Power iteration with two-sided bounds for the spin-1/2 XXZ model on a graph of six sites and ten bonds

The bonds ⟨ij⟩ are 1–2, 2–3, 2–4, 2–5, 3–4, 3–5, 3–6, 4–5, 4–6, 5–6. H = Σ J [Δ SᵢᶻSⱼᶻ − SᵢˣSⱼˣ − SᵢʸSⱼʸ], in the sector whose total Sᶻ is N below its maximum. Enclose the lowest eigenvalue E₀ for
  (a) N = 3; J = 8 on 1–2 and 4 elsewhere; Δ = 2
  (b) N = 3; J = 4; Δ = 1
  (c) N = 3; J = 4; Δ = 4
  (d) N = 3; J = 8 on 1–2, 2–3, 2–4, 2–5 and 4 elsewhere; Δ = 4

Bounds are rounded outwards (lower ones down, upper ones up). Percentages come from the rounded numbers as printed.

(a) No off-diagonal element is positive, so by Perron–Frobenius some ground state is nonnegative and has every symmetry. Up to the site permutations (3 4 5) and (3 4), and flipping all spins, the amplitudes (with their weights) are ψ₁ on ↓↓↓↑↑↑ (6), ψ₂ on ↓↓↑↑↑↓ (2), ψ₃ on ↓↑↓↓↑↑ (6), ψ₄ on ↓↑↓↑↑↓ (6). The weight w counts the configurations that share an amplitude. H is symmetric for the squared norm Σ wψ², and ⟨H⟩ = Σ wψ(Hψ)/Σ wψ². On the amplitudes, H acts as
  (Hψ)₁ = −2ψ₁ − 2ψ₂ − 4ψ₃
  (Hψ)₂ = −6ψ₁ − 2ψ₂ − 6ψ₄
  (Hψ)₃ = −4ψ₁ − 14ψ₃ − 8ψ₄
  (Hψ)₄ = −2ψ₂ − 8ψ₃ − 10ψ₄

For any positive ψ, E₀ lies between the least and the greatest ratio Hψ/ψ (Collatz–Wielandt), taken entry by entry. A well-chosen constant minus H amplifies the ground state. Apply −1 − H repeatedly, removing common factors. Each row gives valid bounds, rounded outwards, with the first entry that sets each, and the best are kept:
ψ | Hψ | least ratio | greatest ratio
(1, 1, 1, 1) | (−8, −14, −26, −20) | −26.0000 (ψ₃) | −8.0000 (ψ₁)
(7, 13, 25, 19) | (−140, −182, −530, −416) | −21.8948 (ψ₄) | −14.0000 (ψ₂)
(133, 169, 505, 397) | (−2624, −3518, −10778, −8348) | −21.3426 (ψ₃) | −19.7293 (ψ₁)
The last ψ has ⟨H⟩ = −55825312/2639060 ≤ −21.1534.

Hence −21.3426 ≤ E₀ ≤ −21.1534, a gap of 1.7% of the trial energy's depth below the best unsymmetrized configuration (at −10). Numerically (uncertified) E₀ ≈ −21.1593, so the lower bound has 97% of the slack.

(b) Now
  (Hψ)₁ = −4ψ₁ − 2ψ₂ − 4ψ₃
  (Hψ)₂ = −6ψ₁ − 2ψ₂ − 6ψ₄
  (Hψ)₃ = −4ψ₁ − 8ψ₃ − 6ψ₄
  (Hψ)₄ = −2ψ₂ − 6ψ₃ − 6ψ₄

Apply −H repeatedly:
ψ | Hψ | least ratio | greatest ratio
(1, 1, 1, 1) | (−10, −14, −18, −14) | −18.0000 (ψ₃) | −10.0000 (ψ₁)
(5, 7, 9, 7) | (−70, −86, −134, −110) | −15.7143 (ψ₄) | −12.2857 (ψ₂)
(35, 43, 67, 55) | (−494, −626, −1006, −818) | −15.0150 (ψ₃) | −14.1142 (ψ₁)
(247, 313, 503, 409) | (−3626, −4562, −7466, −6098) | −14.9096 (ψ₄) | −14.5750 (ψ₂)
The last ψ has ⟨H⟩ = −45726424/3083732 ≤ −14.8282.

Hence −14.9096 ≤ E₀ ≤ −14.8282, a gap of 0.75% of the trial energy's depth below the best unsymmetrized configuration (at −4). Numerically E₀ ≈ −14.8291, so the lower bound has 99% of the slack.

(c) Now
  (Hψ)₁ = −4ψ₁ − 2ψ₂ − 4ψ₃
  (Hψ)₂ = −6ψ₁ − 8ψ₂ − 6ψ₄
  (Hψ)₃ = −4ψ₁ − 20ψ₃ − 6ψ₄
  (Hψ)₄ = −2ψ₂ − 6ψ₃ − 12ψ₄

Apply −4 − H repeatedly:
ψ | Hψ | least ratio | greatest ratio
(1, 1, 1, 1) | (−10, −20, −30, −20) | −30.0000 (ψ₃) | −10.0000 (ψ₁)
(3, 8, 13, 8) | (−80, −130, −320, −190) | −26.6667 (ψ₁) | −16.2500 (ψ₂)
(34, 49, 134, 79) | (−770, −1070, −3290, −1850) | −24.5523 (ψ₃) | −21.8367 (ψ₂)
The last ψ has ⟨H⟩ = (−157080 − 104860 − 2645160 − 876900)/(6936 + 4802 + 107736 + 37446) ≤ −24.1141.

Hence −24.5523 ≤ E₀ ≤ −24.1141, a gap of 5.4% of the trial energy's depth below the best unsymmetrized configuration (at −16). Numerically E₀ ≈ −24.1514, so the lower bound has 91% of the slack.

(d) Now
  (Hψ)₁ = −4ψ₁ − 2ψ₂ − 8ψ₃
  (Hψ)₂ = −6ψ₁ − 16ψ₂ − 12ψ₄
  (Hψ)₃ = −8ψ₁ − 28ψ₃ − 8ψ₄
  (Hψ)₄ = −4ψ₂ − 8ψ₃ − 12ψ₄

Apply −4 − H repeatedly:
ψ | Hψ | least ratio | greatest ratio
(1, 1, 1, 1) | (−14, −34, −44, −24) | −44.0000 (ψ₃) | −14.0000 (ψ₁)
(1, 3, 4, 2) | (−42, −78, −136, −68) | −42.0000 (ψ₁) | −26.0000 (ψ₂)
(19, 33, 60, 30) | (−622, −1002, −2072, −972) | −34.5334 (ψ₃) | −30.3636 (ψ₂)
(273, 435, 916, 426) | (−9290, −13710, −31240, −14180) | −34.1049 (ψ₃) | −31.5172 (ψ₂)
The last ψ has ⟨H⟩ = −235083840/6948816 ≤ −33.8307.

Hence −34.1049 ≤ E₀ ≤ −33.8307, a gap of 2.8% of the trial energy's depth below the best unsymmetrized configuration (at −24). Numerically E₀ ≈ −33.8578, so the lower bound has 90% of the slack.